5 spin-polarized fermions with linear and harmonic forces in 3D

In the 3D continuum (ħ = 1), 5 spin-polarized fermions have H = Σ pᵢ²/2 + Σ (rᵢⱼ + rᵢⱼ²/10), with 10 pairs. Bound the lowest energy E at zero total momentum.

Final and intermediate bounds are rounded outwards (lower ones down, upper ones up), with their coefficients rounded in the safe direction. Gaps come from the printed numbers.

1. Hall and Post's identity. At zero total momentum Σ pᵢ² = Σ (pᵢ − pⱼ)²/5, so H is 2/5 of a sum over pairs of h = −∇² + 5r/2 + r²/4. All 10 pairs are odd in r.

2. A Coulomb envelope. Positive powers of r are convex in 1/r, so they lie above their tangents, and −∇² − g/r ≥ −g²/(2ℓ + 2)² at angular momentum ℓ.
Touching at r = 1.36, h ≥ −∇² + 8.1872 − 5.881728/r ≥ 8.1872 − 5.881728²/16 ≥ 6.0250 for odd pairs.
So E ≥ 4·6.0250 = 24.1.

3. Local energies. If φu > 0 and Q = r(h − ε)(φu)/φ ≥ 0, then h ≥ ε at that angular momentum, by Barta's inequality. The polynomial u is the series solution of Q = 0, cut off and rounded down.
Odd pairs are lowest at ℓ = 1.
ε = 6.63, φ = r·exp(−1.4r − 0.2r²): Q = −ru″ − (4 − 2.8r − 0.8r²)u′ + (5.6 − 6.59r + 1.38r² + 0.09r³)u.
Then u = 1 + 1.4r gives Q ≥ 5.17r − 6.73r² + 2.02r³ + 0.126r⁴ ≥ r(r − 1.47)²(2.390 + 0.126r), term by term.
ε = 6.73, φ = r·exp(−1.7r − 0.2r²): Q = −ru″ − (4 − 3.4r − 0.8r²)u′ + (6.8 − 7.62r + 1.14r² + 0.09r³)u.
Then u = 1 + 1.7r + 0.97r² gives Q ≥ 0.02r + 2.73r² − 3.82r³ + 1.25r⁴ + 0.0873r⁵ ≥ r²(r − 1.340)²(1.4839 + 0.0873r), term by term.
ε = 6.81, φ = r·exp(−2.1r − 0.2r²): Q = −ru″ − (4 − 4.2r − 0.8r²)u′ + (8.4 − 9.22r + 0.82r² + 0.09r³)u.
Then u = 1 + 2.1r + 1.72r² + 0.668r³ gives Q ≥ 0.04r + 0.01r² + 2.733r³ − 2.957r⁴ + 0.7025r⁵ + 0.06012r⁶ ≥ r³(r − 1.73)²(0.9105 + 0.06012r), term by term.
ε = 6.84, φ = r·exp(−2.3r − 0.2r²): Q = −ru″ − (4 − 4.6r − 0.8r²)u′ + (9.2 − 10.13r + 0.66r² + 0.09r³)u.
Then u = 1 + 2.3r + 2.16r² + 1.05r³ + 0.261r⁴ gives Q ≥ 0.01r + 0.045r² + 0.0252r³ + 0.7197r⁴ − 0.9214r⁵ + 0.2667r⁶ + 0.02349r⁷ ≥ r⁴(r − 1.45)²(0.3348 + 0.02349r), term by term.
The first polynomial gives E ≥ 4·6.63 = 26.52, and the last E ≥ 4·6.84 = 27.36.

4. A trial state. Fill the unit oscillator's orbitals, labelled by Cartesian quanta: (0,0,0) (1,0,0) (0,1,0) (0,0,1) (2,0,0) for all spins parallel. The pair distribution follows from the form factors ⟨a|e^(ik·r)|b⟩, quoted without e^(−x/2), where x = k²/2. Each mode contributes the Laguerre polynomial Lₙ(y) on the diagonal, and the squared modulus (m!/n!)y^(n−m)[Lₘ^(n−m)(y)]² between m < n quanta, with y half the square of that component of k. The squared form factors between different orbitals average to x/3 for (0,0,0)(1,0,0), (0,0,0)(0,1,0), (0,0,0)(0,0,1); x²/10 for (0,0,0)(2,0,0); x²/15 for (1,0,0)(0,1,0), (1,0,0)(0,0,1), (0,1,0)(0,0,1); 2x/3 − 0.4x² + x³/14 for (1,0,0)(2,0,0); x³/70 for (0,1,0)(2,0,0), (0,0,1)(2,0,0).
Averaged over directions, the square of the diagonal form factors' sum is 25 − 50x/3 + 62x²/15 − 17x³/35 + x⁴/36.
Exchange removes the sum of all squared moduli, 5 + 1.4x² − 3x³/35 + x⁴/36.
Halving the rest, Σ⟨e^(ik·rᵢⱼ)⟩ = (10 − 25x/3 + 41x²/30 − x³/5)e^(−x). By Fourier transformation, xʲe^(−x) adds to ⟨rˢ⟩ the Gaussian's value times (−s/2)(1 − s/2)…(j − 1 − s/2).
In Σ⟨rᵢⱼ⟩ the powers of x count as 1, −1/2, −1/4, −3/8 times 2√(2/π), which gives (10 + 25/6 − 41/120 + 0.075)·2√(2/π) ≤ 22.182.
In Σ⟨rᵢⱼ²⟩ the powers of x count as 1, −1, 0, 0 times 3, which gives (10 + 25/3)·3 = 55.
No particle can lose a quantum, so the centre of mass is in its ground state, and the relative motion has the oscillator energy 5 + 6 = 11, half of it kinetic.

5. The upper bound. Stretching that state by t gives ⟨H⟩ ≤ 11/(2t²) + 22.182t + 11t²/2. At t = 0.715, E ≤ 29.431.

Result: 27.36 ≤ E ≤ 29.431. Relative to the trial state's kinetic energy, (11/2)/0.715² ≈ 10.8, the gaps are 49.4% (Coulomb envelope), 27.0% (first polynomial) and 19.2% (last polynomial). The pair's numerical solution, which guided each ε, would give 27.513 (uncertified).

Second case. 5 spin-polarized fermions have H = Σ pᵢ²/2 + Σ (rᵢⱼ + rᵢⱼ²), with 10 pairs.

1. Hall and Post's identity. At zero total momentum Σ pᵢ² = Σ (pᵢ − pⱼ)²/5, so H is 2/5 of a sum over pairs of h = −∇² + 5r/2 + 5r²/2. All 10 pairs are odd in r.

2. A Coulomb envelope.
Touching at r = 1, h ≥ −∇² + 12.5 − 7.5/r ≥ 12.5 − 7.5²/16 ≥ 8.984 for odd pairs.
So E ≥ 4·8.984 ≥ 35.93.

3. Local energies.
Odd pairs are lowest at ℓ = 1.
ε = 10.51, φ = r·exp(−1.2r − 0.63r²): Q = −ru″ − (4 − 2.4r − 2.52r²)u′ + (4.8 − 5.65r − 0.524r² + 0.9124r³)u.
Then u = 1 + 1.2r gives Q ≥ 2.99r − 4.28r² + 0.283r³ + 1.09r⁴ ≥ r(r − 1.061)²(2.5959 + 1.09r), term by term.
ε = 10.66, φ = r·exp(−1.6r − 0.63r²): Q = −ru″ − (4 − 3.2r − 2.52r²)u′ + (6.4 − 6.92r − 1.532r² + 0.9124r³)u.
Then u = 1 + 1.6r + 0.844r² gives Q ≥ 2.231r² − 3.126r³ + 0.1668r⁴ + 0.7700r⁵ ≥ r²(r − 1.094)²(1.8515 + 0.7700r), term by term.
ε = 10.70, φ = r·exp(−2r − 0.63r²): Q = −ru″ − (4 − 4r − 2.52r²)u′ + (8 − 8.4r − 2.54r² + 0.9124r³)u.
Then u = 1 + 2r + 1.56r² + 0.592r³ gives Q ≥ 0.004r² + 2.430r³ − 2.635r⁴ − 0.08034r⁵ + 0.5401r⁶ ≥ r³(r − 1.33)²(1.356 + 0.5401r), term by term.
ε = 10.73, φ = r·exp(−2.2r − 0.63r²): Q = −ru″ − (4 − 4.4r − 2.52r²)u′ + (8.8 − 9.27r − 3.044r² + 0.9124r³)u.
Then u = 1 + 2.2r + 1.977r² + 0.9389r³ + 0.2324r⁴ gives Q ≥ 0.001r² + 0.00149r³ + 0.51913r⁴ − 0.86596r⁵ + 0.14922r⁶ + 0.21204r⁷ ≥ r⁴(r − 0.96)²(0.556 + 0.21204r), term by term.
The first polynomial gives E ≥ 4·10.51 = 42.04, and the last E ≥ 4·10.73 = 42.92.

4. A trial state. As in the last case.

5. The upper bound. Stretching that state by t gives ⟨H⟩ ≤ 11/(2t²) + 22.182t + 55t². At t = 0.52, E ≤ 46.75.

Result: 42.92 ≤ E ≤ 46.75. Relative to the trial state's kinetic energy, (11/2)/0.52² ≈ 20.3, the gaps are 53.3% (Coulomb envelope), 23.2% (first polynomial) and 18.9% (last polynomial). The pair's numerical solution would give 43.06 (uncertified).